Density-matrix bounds for HAsPH as the As–P bond stretches, (8e, 8o)

The model geometry is planar Cs, with these bond lengths in Å: As–P 2.13; P–H1 1.44; As–H2 1.53. Angles: H1–P–As 93°, H2–As–P 93°. Dihedral: H1–P–As–H2 180°. From there As–P is set to r = 1.8, 2.13, 2.6, 3.1, 3.6, 4.3 and 5.3 Å, the pieces moving rigidly. At each point H is the Coulomb Hamiltonian of 8 electrons in the 8 natural orbitals of a ¹A′ CASSCF/def2-SVP solution, with 21 inner orbitals (16 a′, 5 a″) kept full. This finite model is defined by its integrals in double precision, and its lower bounds say nothing about the continuum.

Orbitals at 2.13 Å (Cs labels; main atomic weights):
1 (a′): σ(P–H1); P 3p 38%, H1 1s 34%
2 (a′): σ(As–P, As–H2); As 4p 48%, P 3p 29%
3 (a′): σ(As–P, As–H2); As 4p 35%, P 3p 28%, H2 1s 23%
4 (a″): π(As–P); P 3p 50%, As 4p 49%
5 (a″): π*(As–P); As 4p 50%, P 3p 50%
6 (a′): σ*(As–P, As–H2); As 4p 42%, P 3p 24%, H2 1s 23%
7 (a′): σ*(As–P, As–H2); As 4p 29%, P 3p 22%, H2 1s 14%
8 (a′): σ*(P–H1); P 3p 34%, H1 1s 32%, As 4p 14%

E(r) is H's lowest singlet eigenvalue, in millihartree (mEh) from −2575.689 hartree. The correlation energy will mean its depth below the restricted Hartree–Fock solution of H that is reached from Φ, the closed-shell determinant of these orbitals with most weight in that state. How do the lower bounds hold up along this path, and do MP2 or coupled cluster fall below them?

Energy bounds are rounded outwards (lower ones down, upper ones up), and MP2, CCSD and CCSD(T) energies towards E. The bounds' gaps, and the percentages that follow, come from the printed numbers, and are rounded up where marked ≤.

⟨H⟩ is linear in the one- and two-electron density matrices (the moments), so its minimum under conditions that every state obeys is a lower bound, here certified in interval arithmetic. The minimizing moments are called the optimum. With annihilators a, occupations n = a†a and their total N, ⟨B†B⟩ ≥ 0 for any linear combination B of monomials aa (D), a†a† (Q) or a†a (G). For aaa (T1) or a†aa (T2), the three-electron terms cancel in ⟨B†B + BB†⟩ ≥ 0. The moments are spin-invariant, and obey the sum rules ⟨X(N − 8)⟩ = ⟨XS_z⟩ = 0 for X = 1 or a†a.

Full CI gives the trial state Ψ (¹A′), which is numerically exact, so the gaps below are the lower bounds' own slack.
r | natural occupations | weight of Φ | correlation energy | E ≤
1.8 Å | 1.99 1.98 1.97 1.95 0.05 0.03 0.02 0.01 | 0.94 | 64.7 | 4.756
2.13 Å | 1.98 1.97 1.97 1.88 0.12 0.03 0.03 0.02 | 0.90 | 82.2 | −82.570
2.6 Å | 1.97 1.97 1.91 1.68 0.32 0.09 0.03 0.03 | 0.78 | 120 | −57.859
3.1 Å | 1.97 1.97 1.73 1.35 0.65 0.27 0.03 0.03 | 0.57 | 161 | −19.590
3.6 Å | 1.97 1.97 1.45 1.13 0.87 0.55 0.03 0.03 | 0.36 | 166 | −2.825
4.3 Å | 1.97 1.97 1.18 1.03 0.97 0.82 0.03 0.03 | 0.24 | 170 | 3.080
5.3 Å | 1.97 1.97 1.04 1.00 1.00 0.96 0.03 0.03 | 0.19 | 173 | 4.441

Lower bounds, with each gap as a share of the correlation energy:
r | DQ | DQG | DQG+T1 | DQG+T1+T2
1.8 Å | −242 (381%) | −2.60 (11%) | 3.163 (2.5%) | 4.628 (0.20%)
2.13 Å | −647 (687%) | −90.12 (9.2%) | −84.427 (2.3%) | −82.800 (0.28%)
2.6 Å | −1084 (855%) | −66.97 (7.6%) | −60.28 (2.0%) | −58.416 (0.46%)
3.1 Å | −1361 (833%) | −27.07 (4.6%) | −21.329 (1.1%) | −20.076 (0.30%)
3.6 Å | −1564 (940%) | −8.96 (3.7%) | −3.625 (0.48%) | −2.948 (0.074%)
4.3 Å | −1790 (1055%) | −0.18 (1.9%) | 2.712 (0.22%) | 3.064 (0.0094%)
5.3 Å | −2027 (1174%) | 2.29 (1.2%) | 4.225 (0.12%) | 4.439 (≤ 0.0012%)
mean seconds | 0.1 | 0.2 | 0.5 | 4.1

Next is the DQG optimum, uncertified. An eigenvalue is the least value of a condition's mean square over B with coefficients of norm 1 (– if above −10⁻⁵).
r | DQG gap | largest difference from Ψ's occupations | T1 eigenvalue | T2 eigenvalue | gap closed by T1
1.8 Å | 7.356 | 0.0082 | −0.0065 | −0.010 | 78%
2.13 Å | 7.55 | 0.013 | −0.0072 | −0.011 | 75%
2.6 Å | 9.111 | 0.011 | −0.014 | −0.025 | 73%
3.1 Å | 7.48 | 0.0063 | −0.020 | −0.031 | 77%
3.6 Å | 6.135 | 0.050 | −0.051 | −0.085 | 87%
4.3 Å | 3.26 | 0.052 | −0.063 | −0.11 | 89%
5.3 Å | 2.151 | 0.023 | −0.064 | −0.11 | 90%

At 2.13 Å, Ψ has the leading weights |22220000⟩ 0.901, |22202000⟩ 0.049, |21120110⟩ 0.0050 (digits are occupations of that point's natural orbitals, in order). The DQG optimum violates T1, for example on orbitals 4 [π(As–P)], 5 [π*(As–P)] and 7 [σ*(As–P, As–H2)]. Take B₁ = a₇↓a₇↑a₄↑ and B₂ = a₅↓a₅↑a₄↑ (braces are anticommutators).
rounded mean of | Ψ | DQG
{B₁†, B₁} = n₄↑n₇↑n₇↓ + (1−n₄↑)(1−n₇↑)(1−n₇↓) = 1 − n₄↑ − n₇↑ − n₇↓ + n₄↑n₇↑ + n₄↑n₇↓ + n₇↑n₇↓ | 0.0581 | 0.0628
{B₂†, B₂} = n₄↑n₅↑n₅↓ + (1−n₄↑)(1−n₅↑)(1−n₅↓) | 0.0006 | −0.0004
{B₁†, B₂} = [n₄↑ + (1−n₄↑)]a†₇↑a†₇↓a₅↓a₅↑ = a†₇↑a†₇↓a₅↓a₅↑ | 0.0040 | 0.0102
The last column's −0.0004 for B₂ is already impossible, and the cross term makes it worse. For B = B₁ − 4B₂, ⟨B†B + BB†⟩ = 0.0628 − 16×0.0004 − 8×0.0102 = −0.0252, against 0.0357 in Ψ. Alone, this 2×2 block gives E ≥ −90.10, closing 0.3% of the gap.

That optimum also violates T2, for example on orbitals 1 [σ(P–H1)], 4 [π(As–P)], 5 [π*(As–P)] and 8 [σ*(P–H1)]. Take B₁ = a†₁↓a₈↓a₄↑ and B₂ = a†₁↓a₅↓a₁↑.
rounded mean of | Ψ | DQG
{B₁†, B₁} = (1−n₁↓)n₄↑n₈↓ + n₁↓(1−n₄↑)(1−n₈↓) = n₁↓ − n₁↓n₄↑ − n₁↓n₈↓ + n₄↑n₈↓ | 0.0647 | 0.0640
{B₂†, B₂} = n₁↑(1−n₁↓)n₅↓ + (1−n₁↑)n₁↓(1−n₅↓) | 0.0053 | 0.0012
{B₁†, B₂} = [(1−n₁↓) + n₁↓]a†₄↑a†₈↓a₅↓a₁↑ = a†₄↑a†₈↓a₅↓a₁↑ | −0.0051 | −0.0117
In the last column the cross term's size exceeds the Cauchy–Schwarz limit √(0.0640×0.0012) = 0.0088. For B = B₁ + 4B₂, ⟨B†B + BB†⟩ = 0.0640 + 16×0.0012 − 8×0.0117 = −0.0104, against 0.1087 in Ψ. Alone, this 2×2 block gains next to nothing.

At 2.6 Å, where the DQG gap is largest in mEh, Ψ has the leading weights |22220000⟩ 0.785, |22202000⟩ 0.131, |22111100⟩ 0.027. The DQG optimum violates T2, for example on orbitals 3 [σ(As–P)], 4 [π(As–P)] and 6 [σ*(As–P)]. Take B₁ = a†₆↓a₆↑a₃↑ and B₂ = a†₄↓a₄↑a₃↑.
rounded mean of | Ψ | DQG
{B₁†, B₁} = n₃↑n₆↑(1−n₆↓) + (1−n₃↑)(1−n₆↑)n₆↓ = n₆↓ + n₃↑n₆↑ − n₃↑n₆↓ − n₆↑n₆↓ | 0.009 | 0.003
{B₂†, B₂} = n₃↑n₄↑(1−n₄↓) + (1−n₃↑)(1−n₄↑)n₄↓ | 0.003 | −0.001
{B₁†, B₂} = [n₃↑ + (1−n₃↑)]a†₄↓a†₆↑a₆↓a₄↑ = a†₄↓a†₆↑a₆↓a₄↑ | 0.004 | 0.008
The last column's −0.001 for B₂ is already impossible, and the cross term makes it worse. For B = B₁ − B₂, ⟨B†B + BB†⟩ = 0.003 − 0.001 − 2×0.008 = −0.014, against 0.004 in Ψ. Alone, this 2×2 block gives E ≥ −66.71, closing 2.9% of the gap.

That optimum also violates T1, for example on orbitals 3 [σ(As–P)], 4 [π(As–P)] and 5 [π*(As–P)]. Take B₁ = a₅↑a₄↑a₃↓ and B₂ = a₅↓a₄↑a₃↑.
rounded mean of | Ψ | DQG
{B₁†, B₁} = n₃↓n₄↑n₅↑ + (1−n₃↓)(1−n₄↑)(1−n₅↑) = 1 − n₃↓ − n₄↑ − n₅↑ + n₃↓n₄↑ + n₃↓n₅↑ + n₄↑n₅↑ | 0.009 | 0.007
{B₂†, B₂} = n₃↑n₄↑n₅↓ + (1−n₃↑)(1−n₄↑)(1−n₅↓) | 0.003 | 0.000
{B₁†, B₂} = [n₄↑ + (1−n₄↑)]a†₃↓a†₅↑a₅↓a₃↑ = a†₃↓a†₅↑a₅↓a₃↑ | 0.004 | 0.008
In the last column B₂ has a mean square of about zero, which by Cauchy–Schwarz leaves no room for such a cross term. For B = B₁ − B₂, ⟨B†B + BB†⟩ = 0.007 + 0.000 − 2×0.008 = −0.009, against 0.004 in Ψ. Alone, this 2×2 block gives E ≥ −66.89, closing 0.9% of the gap.

At 5.3 Å, Ψ has the leading weights |22111100⟩ 0.241, |22220000⟩ 0.194, |22202000⟩ 0.191. The DQG optimum violates T1, for example on orbitals 3 [σ(As–P)], 4 [π(As–P)], 5 [π*(As–P)] and 6 [σ*(As–P)]. Take B₁ = a₄↑a₃↓a₃↑ and B₂ = a₆↑a₅↓a₃↑.
rounded mean of | Ψ | DQG
{B₁†, B₁} = n₃↑n₃↓n₄↑ + (1−n₃↑)(1−n₃↓)(1−n₄↑) = 1 − n₃↑ − n₃↓ − n₄↑ + n₃↑n₃↓ + n₃↑n₄↑ + n₃↓n₄↑ | 0.375 | 0.501
{B₂†, B₂} = n₃↑n₅↓n₆↑ + (1−n₃↑)(1−n₅↓)(1−n₆↑) | 0.166 | 0.018
{B₁†, B₂} = [n₃↑ + (1−n₃↑)]a†₃↓a†₄↑a₆↑a₅↓ = a†₃↓a†₄↑a₆↑a₅↓ | 0.249 | 0.181
In the last column the cross term's size exceeds the Cauchy–Schwarz limit √(0.501×0.018) = 0.095. For B = B₁ − 2B₂, ⟨B†B + BB†⟩ = 0.501 + 4×0.018 − 4×0.181 = −0.151, against 0.043 in Ψ. Alone, this 2×2 block, the better of two tried, gives E ≥ 2.31, closing 0.9% of the gap.

MP2, CCSD (iterated from the CISD amplitudes) and CCSD(T) are floating-point values for the same H, on the restricted Hartree–Fock solution that Φ relaxes to. A value below a lower bound is marked with the first rung that shows it. A – means that the method was not run, the reference being too poor, or did not converge. Unmarked values lie above E.
r | HOMO–LUMO gap (hartree) | MP2 | CCSD | CCSD(T)
1.8 Å | 0.51 | 24.2 | 5.00 | 4.873
2.13 Å | 0.38 | −58.8 | −82.09 | −82.18
2.6 Å | 0.27 | −28.2 | −55.93 | −56.01
3.1 Å | 0.22 | 98.8 | −7.6 | −92.0 < DQG
3.6 Å | 0.24 | 139.4 | – | –
4.3 Å | 0.27 | 150.5 | – | –
5.3 Å | 0.28 | 154.6 | – | –
CCSD(T) is below this H's exact energy at 3.1 Å, by at least −20.076 − (−92.0) = 71.924 mEh (45% of the correlation energy).

One point's lower bound and another's upper bound enclose E(5.3 Å) − E(2.13 Å), which the trial energies put at 87.011.
conditions | at least | at most | width over that
DQG | 2.29 − (−82.570) = 84.86 | 4.441 − (−90.12) = 94.561 | 11%
DQG+T1 | 4.225 − (−82.570) = 86.795 | 4.441 − (−84.427) = 88.868 | 2.4%
DQG+T1+T2 | 4.439 − (−82.570) = 87.009 | 4.441 − (−82.800) = 87.241 | 0.27%
DQG proves that 2.13 Å is the lowest of these points in this orbital space, whereas DQ cannot rule out 1.8 Å, 2.6 Å, 3.1 Å, 3.6 Å, 4.3 Å or 5.3 Å.